Temple's inequality for a quadratic-plus-quartic potential in three dimensions

(a) A particle in three dimensions has H = −∇² + V with V = r⁴/4 + r²/4 (ħ²/2m = 1). E₀ is its lowest energy with angular momentum ℓ = 3. Enclose E₀ from the mean and variance of H in simple states, with a proved bound on the next level.
(b) As in (a), with V = r⁴/4 + 2r².
(c) As in (a), with V = r⁴/4 + 4r².

Bounds are rounded outwards (lower ones down, upper ones up), ρ is rounded down, and energy variances are rounded up. Gaps and percentages come from the rounded numbers as printed.

(a) Writing ψ = r³Yf(r), with Y a spherical harmonic, makes f a radial function in 9 dimensions, with ∇²f = f″ + 8f′/r and weight r⁸.

Let E₁ be the next level in this sector. The harmonic potential V₀ = 9r²/4 has levels eₙ = (3/2)(4n + 9). Since
  V − V₀ + 4 = r⁴/4 − 2r² + 4 = (1/4)(r² − 4)² ≥ 0
min–max gives E₁ ≥ 39/2 − 4 = 31/2.

If E₁ ≥ ρ, then (H − E₀)(H − ρ) ≥ 0, so a state of mean energy η < ρ and variance σ² gives Temple's bounds η − σ²/(ρ − η) ≤ E₀ ≤ η. Take ρ = 31/2.

For f = φ = e^(−3r²/4), (H − 27/2)f = (r⁴/4 − 2r²)φ. Averaging over the normalized φ², ⟨rⁿ⁺²⟩/⟨rⁿ⟩ = (n + 9)/3, so ⟨r²⟩ = 3, ⟨r⁴⟩ = 11, ⟨r⁶⟩ = 143/3 and ⟨r⁸⟩ = 715/3. Then
  (f, (H − 27/2)f) = ⟨r⁴/4 − 2r²⟩ = 11/4 − 6 = −13/4
  ‖(H − 27/2)f‖² = ⟨r⁸/16 − r⁶ + 4r⁴⟩ = 715/48 − 143/3 + 44 = 539/48
so η = 27/2 − 13/4 = 41/4 and σ² = 539/48 − (13/4)² = 2/3. Thus E₀ ≥ 41/4 − (2/3)/(31/2 − 41/4) = 2551/252 > 10.123.

So 10.123 ≤ E₀ ≤ 10.250, a gap of 1.2% of the height above the bottom of the well. Numerically (uncertified) E₀ ≈ 10.1970. On the same scale the lower bound misses it by 0.73%, and the upper by 0.52%. By Eckart's inequality this state has a squared overlap of at least (ρ − η)/(ρ − E₀) ≥ (21/4)/(31/2 − 10.123) ≥ 0.976 with the true one.

(b) The harmonic potential V₀ = 4r² has levels eₙ = 2(4n + 9). Since
  V − V₀ + 4 = r⁴/4 − 2r² + 4 = (1/4)(r² − 4)² ≥ 0
min–max gives E₁ ≥ 26 − 4 = 22.

Take ρ = 22.

For f = φ = e^(−15r²/16), (H − 135/8)f = (r⁴/4 − 97r²/64)φ. Averaging over the normalized φ², ⟨rⁿ⁺²⟩/⟨rⁿ⟩ = 4(n + 9)/15, so ⟨r²⟩ = 12/5, ⟨r⁴⟩ = 176/25, ⟨r⁶⟩ = 9152/375 and ⟨r⁸⟩ = 36608/375. Then
  (f, (H − 135/8)f) = ⟨r⁴/4 − 97r²/64⟩ = 44/25 − 291/80 = −751/400
  ‖(H − 135/8)f‖² = ⟨r⁸/16 − 97r⁶/128 + 9409r⁴/4096⟩ = 2288/375 − 13871/750 + 103499/6400 = 14509/3840
so η = 135/8 − 751/400 = 5999/400 and σ² = 14509/3840 − (751/400)² < 0.254. Thus E₀ ≥ 5999/400 − 0.254/(22 − 5999/400) > 14.961.

So 14.961 ≤ E₀ ≤ 14.998, a gap of 0.25% of the height above the bottom of the well. Numerically (uncertified) E₀ ≈ 14.9821. On the same scale the lower bound misses it by 0.14%, and the upper by 0.11%. By Eckart's inequality this state has a squared overlap of at least (ρ − η)/(ρ − E₀) ≥ (2801/400)/(22 − 14.961) ≥ 0.9948 with the true one.

(c) The harmonic potential V₀ = 49r²/9 has levels eₙ = (7/3)(4n + 9). Since
  V − V₀ + 17/8 = r⁴/4 − 13r²/9 + 17/8 = (1/4)(r² − 26/9)² + 25/648 ≥ 0
min–max gives E₁ ≥ 91/3 − 17/8 = 677/24.

Take ρ = 28.

For f = φ = e^(−9r²/8), (H − 81/4)f = (r⁴/4 − 17r²/16)φ. Averaging over the normalized φ², ⟨rⁿ⁺²⟩/⟨rⁿ⟩ = 2(n + 9)/9, so ⟨r²⟩ = 2, ⟨r⁴⟩ = 44/9, ⟨r⁶⟩ = 1144/81 and ⟨r⁸⟩ = 11440/243. Then
  (f, (H − 81/4)f) = ⟨r⁴/4 − 17r²/16⟩ = 11/9 − 17/8 = −65/72
  ‖(H − 81/4)f‖² = ⟨r⁸/16 − 17r⁶/32 + 289r⁴/256⟩ = 715/243 − 2431/324 + 3179/576 = 14905/15552
so η = 81/4 − 65/72 = 1393/72 and σ² = 14905/15552 − (65/72)² = 1115/7776. Thus E₀ ≥ 1393/72 − (1115/7776)/(28 − 1393/72) > 19.3306.

So 19.3306 ≤ E₀ ≤ 19.3473, a gap of 0.086% of the height above the bottom of the well. Numerically (uncertified) E₀ ≈ 19.33922. On the same scale the lower bound misses it by 0.045%, and the upper by 0.042%. By Eckart's inequality this state has a squared overlap of at least (ρ − η)/(ρ − E₀) ≥ (623/72)/(28 − 19.3306) ≥ 0.998 with the true one.